Entropy of the four-colouring problem on a two-dimensional net with coordination 5 and 6

The infinite net has sites A, B and C in each cell (x,y). The bonds are A–A(1,0), A–B, A–B(−1,0), A–B(0,−1), B–C, B–C(−1,0), B–C(0,−1), C–C(1,0) and their translates, where a bare letter means cell 0. Each site has one of the colours a, b, c, d, and δᵢⱼ is 1 for equal colours and 0 otherwise. The Boltzmann weight has a factor (1 − δᵢⱼ) for each bond. Z sums these weights on a box of N sites with free boundaries. Bound p = lim (ln Z)/N, the entropy per site.

Bounds are rounded outwards (lower ones down, upper ones up). Gaps and percentages come from the printed numbers.

Label sublattices by x mod 2, and give the states a, b, c, d independent probabilities (1/2, 0, 1/2, 0) on A₀ and C₀; (0, 1, 0, 0) on A₁ and C₁; (0, 0, 0, 1) on B, which breaks no exclusion. No state has an entropy above p, so p ≥ 0.2310.

Order the sites by y, then x, then letter, and write the weight as a product of one factor W per site, which depends on that site and on a few earlier ones, its shield. Summing over the last site turns its W into a number R(shield), and so on backwards, so each site multiplies Z by between min R and max R. Moving a positive factor from some sites in one W to their translates in another leaves p unchanged, and can make R more even. Each site is numbered 0, and its shield 1, 2, … is the first k of its list, but always includes those before the semicolon, with which it interacts.
A: B(−1,0), A(−1,0), B(0,−1); C(−1,0), B(1,−1), C(0,−1), C(1,−1), B(2,−1), C(2,−1), B(3,−1)
B: A, C(−1,0), C(0,−1); B(1,−1), C(1,−1), B(2,−1), B(−1,0), C(2,−1), B(3,−1), C(−2,0)
C: B, C(−1,0); C(1,−1), C(2,−1), B(2,−1), A, B(1,−1), B(3,−1), C(3,−1), B(−1,0)
Shield states are listed up to permuting the colours. States that break an exclusion within the shield cannot occur, and are left out.

With nothing moved, only the sites that interact with site 0 matter.
A: With the exclusion already obeyed on 1–2, W = (1 − δ₀₁)(1 − δ₀₂)(1 − δ₀₃), so R(aba) = R(abb) = 2, R(abc) = 1.
B: W = (1 − δ₀₁)(1 − δ₀₂)(1 − δ₀₃), so R(aaa) = 3, R(aab) = R(aba) = R(abb) = 2, R(abc) = 1.
C: With the exclusion already obeyed on 1–2, W = (1 − δ₀₁)(1 − δ₀₂), and R = 2 always.
Hence 1 × 1 × 2 ≤ e^(3p) ≤ 2 × 3 × 2, and 0.231 ≤ p ≤ 0.829.

At k = 3, move factors from 2,3 of B to 0,3 of C.
A: With the exclusion already obeyed on 1–2, W = (1 − δ₀₁)(1 − δ₀₂)(1 − δ₀₃), so R(aba) = R(abb) = 2, R(abc) = 1.
B: W = (1 − δ₀₁)(1 − δ₀₂)(1 − δ₀₃) · (2/3)^δ₂₃, so R(aaa) = R(aab) = R(aba) = 3×2/3 = 2, R(abb) = 2×2/3 = 4/3, R(abc) = 1.
C: With the exclusion already obeyed on 1–2, W = (1 − δ₀₁)(1 − δ₀₂) · (3/2)^δ₀₃, so R(aba) = R(abb) = 2, R(abc) = 3/2 + 1 = 5/2.
Hence 1 × 1 × 2 ≤ e^(3p) ≤ 2 × 2 × 5/2, and 0.231 ≤ p ≤ 0.768.

Next, arbitrary moved factors are optimized for each side separately, the lower one by a local search. The upper bound is then the Markov entropy decomposition, which replaces the entropy per site by that of a site given its shield. Gaps are relative to Δ ≈ 0.567, the midpoint of the best bounds.
k | shield states | p ≥ | p ≤ | gap/Δ | time
2 | 9 | 0.231 | 0.829 | 105% | 0.08 s
3 | 11 | 0.231 | 0.768 | 95% | 0.09 s
4 | 24 | 0.231 | 0.694 | 82% | 0.1 s
5 | 54 | 0.366 | 0.660 | 52% | 0.1 s
6 | 139 | 0.462 | 0.620 | 28% | 0.2 s
7 | 324 | 0.536 | 0.591 | 9.7% | 0.3 s
8 | 864 | 0.546 | 0.586 | 7.1% | 0.7 s
9 | 1,944 | 0.551 | 0.580 | 5.1% | 4 s
10 | 4,752 | 0.556 | 0.578 | 3.9% | 24 s

Adding C(1,−1) for A, B(−1,0) for B and B(1,−1) for C at k = 7 divides the gap by 2.9, while adding C(1,−1) for C at k = 3 removes 10% of it. The table's lower bounds first beat the product state's at k = 5. The Bethe approximation, 0.6191, lies 7.2% of Δ above the best upper bound. At k = 7, the upper bound is 0.829 with nothing moved, no better with one-site factors, 0.650 with pairs, 0.617 with triples, 0.593 with four-site factors and 0.591 with all.